A Landau-level droplet of six spin-polarized fermions at L = 47 with Gaussian repulsion: bounds from smaller clusters

Six spin-polarized fermions in the plane are restricted to one Landau level, with orbitals of angular momentum 0, 1, 2, … and total angular momentum L = 47, which leaves 1,540 states. A pair of relative angular momentum m (odd) has the energy V_m = (3/4)^m, as for a Gaussian potential in the lowest level. Bound the least interaction energy E.

Bounds are rounded outwards (lower ones down, upper ones up), the certificate's constant down, and the first term of each S(x) up. Gaps come from the printed numbers.

The energy is Σ V_m n_m, where n_m ≥ 0 is the mean number of pairs with that m, so conditions on the n_m bound it from below. The m of the 15 pairs sum to 6/2 times the part of L that isn't in the centre of mass, so Σ m n_m ≤ 6·47/2 = 141, a mean m ≤ 47/5. The optimum, on the convex hull of V_m, is n₉ = 12 and n₁₁ = 3, with V₉ ≈ 0.07508 and V₁₁ ≈ 0.04224, so E ≥ 12·0.07508 + 3·0.04224 → 1.02.

The guiding-centre structure factor at wave number √x is a mean square. Averaged over directions, that says S(x) = 3 exp(x/2) + Σ n_m L_m(x) ≥ 0, with Laguerre's L_m. With the first term rounded up, that optimum has S(0.4) ≈ 3.67 + 12·(−0.492) + 3·(−0.445) ≈ −3.6. Imposing it at 19 points up to x = 5 gives 2.20, at n₅ ≈ 8.33, n₇ ≈ 1.40 and n₁₇ ≈ 5.27 (rounded afterwards). The rounded certificate is V_m ≥ 0.4662 − 0.025 m + 0.345 L_m(0.4) for m = 1, 3, …, 47, so E ≥ 15·0.4662 − 0.025·141 − 0.345·3.67 ≥ 2.20.

Clusters give another bound. Let e_k(M) be the least energy of k particles with angular momentum M. Any k of the six have the same energy per pair as the whole, and a mean internal M ≤ 47(k − 1)/5, so the lower convex hull of e_k over all M ≤ 47 bounds that energy. Only M near the mean are listed, but the hull also takes in the others, bounded by diagonalization or by the hull for k − 1.
k = 3, mean M ≤ 94/5: for M = 14 to 23, e₃ ≥ 0.578, 0.4027, 0.4027, 0.4027, 0.2693, 0.2693, 0.2693, 0.1799, 0.1799, 0.1799. The hull rests on M = 18 and 21, so E ≥ (15/3)·[(11/15)·0.2693 + (4/15)·0.1799] ≥ 1.22.
k = 4, mean M ≤ 141/5: for M = 24 to 33, e₄ ≥ 1.028, 0.9738, 0.7973, 0.7973, 0.7803, 0.7534, 0.6, 0.6, 0.591, 0.5825. The hull rests on M = 26 and 30, so E ≥ (15/6)·[(9/20)·0.7973 + (11/20)·0.6] ≥ 1.72.
k = 5, mean M ≤ 188/5: for M = 33 to 42, e₅ ≥ 1.8495, 1.7487, 1.6081, 1.6081, 1.5649, 1.4693, 1.4438, 1.2983, 1.2983, 1.2476. The hull rests on M = 35 and 40, so E ≥ (15/10)·[(12/25)·1.6081 + (13/25)·1.2983] ≥ 2.17.

From above, the best single configuration, in the orbitals 2, 7, 8, 9, 10, 11, has n₁, n₃, …, n₁₅ ≈ 2.05, 1.67, 1.74, 1.46, 1.95, 1.34, 0.95, 1.28 and, from all its unrounded n_m, E ≤ 3.11. Diagonalization gives 0.43, 2.51, 2.94, 2.10, 1.41, 1.16, 1.06, 0.88 and E ≤ 2.57.
bound | largest matrix | E ≥ | gap/2.57 | time
pairs | 1 | 1.02 | 60% | –
pairs and S(x) | 1 | 2.20 | 14% | 10 ms
k = 3 | 44 | 1.22 | 53% | 10 ms
k = 4 | 378 | 1.72 | 33% | 0.1 s
k = 5 | 1342 | 2.17 | 16% | 2 s

For L = 44 to 49, the best of these methods, rerun at each L (reaching k = 5, 5, 5, 5, 5 and 4, with clusters capped at 1,600 states), put E in [2.42, 2.82], [2.35, 2.61], [2.27, 2.61], [2.20, 2.57], [2.12, 2.49], [2.05, 2.39].